Band bottom of a tetragonal array of antidots with space group P4/mmm

A particle in the infinite continuum has H = −∇²/(4π²) + V. The cell is spanned by perpendicular vectors of lengths 1, 1 and 1.5. With centres in fractional coordinates, V = 2.5 in a ball of radius 0.34 centred at (0, 0, 0); and V = 0 elsewhere. Bound its least energy E₀.

Bounds are rounded outwards (lower ones down, upper ones up), and each term in a sum's upper bound is rounded up. Percentage widths come from the printed numbers.

The balls fill f = (4π/3)×0.34³/1.5 ≈ 0.109757 of the cell. So ⟨V⟩ ≈ 0.27439, its variance is σ² ≈ 0.6107, and 0 ≤ E₀ ≤ 0.275. Wave vectors are listed in the reciprocal basis, so exp(2πi G·r) is periodic for integers G = (h, j, l), and |G|² = h² + j² + (4/9)l². The ground state is periodic, and every wave but the constant has kinetic energy t = |G|² ≥ 4/9. Temple's bound is ⟨V⟩ − σ²/(4/9 − ⟨V⟩) ≥ −3.32, no better than min V. Capping all those t at 4/9 lowers H to 4/9 + V minus 4/9 times the projector on the constant. So E is a lower bound if 4/9 + V − E is positive, with harmonic mean at least 4/9. At E = 0.042 that mean is 1/(0.109757/(4/9 + 2.458) + 0.890243/(4/9 − 0.042)) ≈ 0.4445.

The Fourier coefficients are V(G) = V f F S, where F = 3(sin x − x cos x)/x³ at x = 2π|G| × radius, and S is the mean of exp(−2πi G·r) over the centres. Let w sum |V(G)|² over a set of equivalent G, so that by Parseval the w total σ². Off the constant, H ≥ t, so by the Schur complement any E below 4/9 with Σ w/(t − E) ≤ ⟨V⟩ − E is a lower bound. Try E = −0.159, with F and w calculated from unrounded values:

G | count | t | x | F | S | w | w/(t + 0.159) ≤
(0, 0, 1) | 2 | 4/9 | 1.42 | 0.811 | 1 | 0.09912 | 0.1643
(1, 0, 0) | 4 | 1 | 2.14 | 0.612 | 1 | 0.1128 | 0.0974
(1, 0, 1) | 8 | 13/9 | 2.57 | 0.478 | 1 | 0.13785 | 0.0860
(0, 0, 2) | 2 | 16/9 | 2.85 | 0.392 | 1 | 0.0231 | 0.0120
(1, 1, 0) | 4 | 2 | 3.02 | 0.339 | 1 | 0.03469 | 0.0161
(1, 1, 1) | 8 | 22/9 | 3.34 | 0.248 | 1 | 0.03698 | 0.0143
(1, 0, 2) | 8 | 25/9 | 3.56 | 0.189 | 1 | 0.0216 | 0.0074
(1, 1, 2) | 8 | 34/9 | 4.15 | 0.057 | 1 | 0.00195 | 0.0005

The remaining 0.1426, or 23% of σ², has t ≥ 4 and adds at most 0.0343. The total, 0.4323, is under ⟨V⟩ − E ≥ 0.4333, so E₀ ≥ −0.159, which is worse than 0.042, and even than min V.

Now keep all waves below t = Λ, and write [g] for a function's matrix in them. Schur's bound subtracts ([V²] − [V]²)/(Λ − E) from [V]. Capping the kinetic energy at Λ replaces [V] by [1/(Λ + V − E)]⁻¹ − Λ + E, since a positive g is at least [1/g]⁻¹. Either way, E is a lower bound if t plus that matrix has no eigenvalue below E.

waves | Λ | Ritz (upper) | Schur | capped | width/(⟨V⟩ − E₀) | time
1 | 4/9 | 0.28 | −0.43 | 0.04 | 133% | 2 ms
17 | 2 | 0.100 | 0.068 | 0.083 | 9.4% | 3 ms
45 | 4 | 0.0970 | 0.0838 | 0.0885 | 4.7% | 5 ms
145 | 76/9 | 0.0947 | 0.0913 | 0.0918 | 1.6% | 22 ms
375 | 16 | 0.0943 | 0.0928 | 0.0929 | 0.78% | 0.2 s
1009 | 265/9 | 0.09390 | 0.09336 | 0.09339 | 0.28% | 2.9 s

So 0.09339 ≤ E₀ ≤ 0.09390. The table's percentages take ⟨V⟩ − E₀ as 0.18049. From 145 waves on, the width falls about as Λ^−1.4. The Ritz state has kinetic energy 0.062, and 1.3% of its weight in the balls, which fill 11%.

Second-order perturbation theory has Σw/t ≈ 0.2230 + 0.1128 + 0.0954 + 0.0130 + 0.0173 + 0.0151 + 0.0078 + 0.0005, plus at most 0.0357. Its energy, in [−0.247, −0.210], is provably too low.

At other strengths:

V scaled by | ⟨V⟩ | capped, one wave | E₀ from 375 waves
−1 | −0.274 | −2.114 | [−1.303, −1.291]
0.25 | 0.069 | 0.029 | [0.0465, 0.0468]
1 | 0.274 | 0.042 | [0.0929, 0.0943]
4 | 1.098 | 0.046 | [0.1266, 0.1319]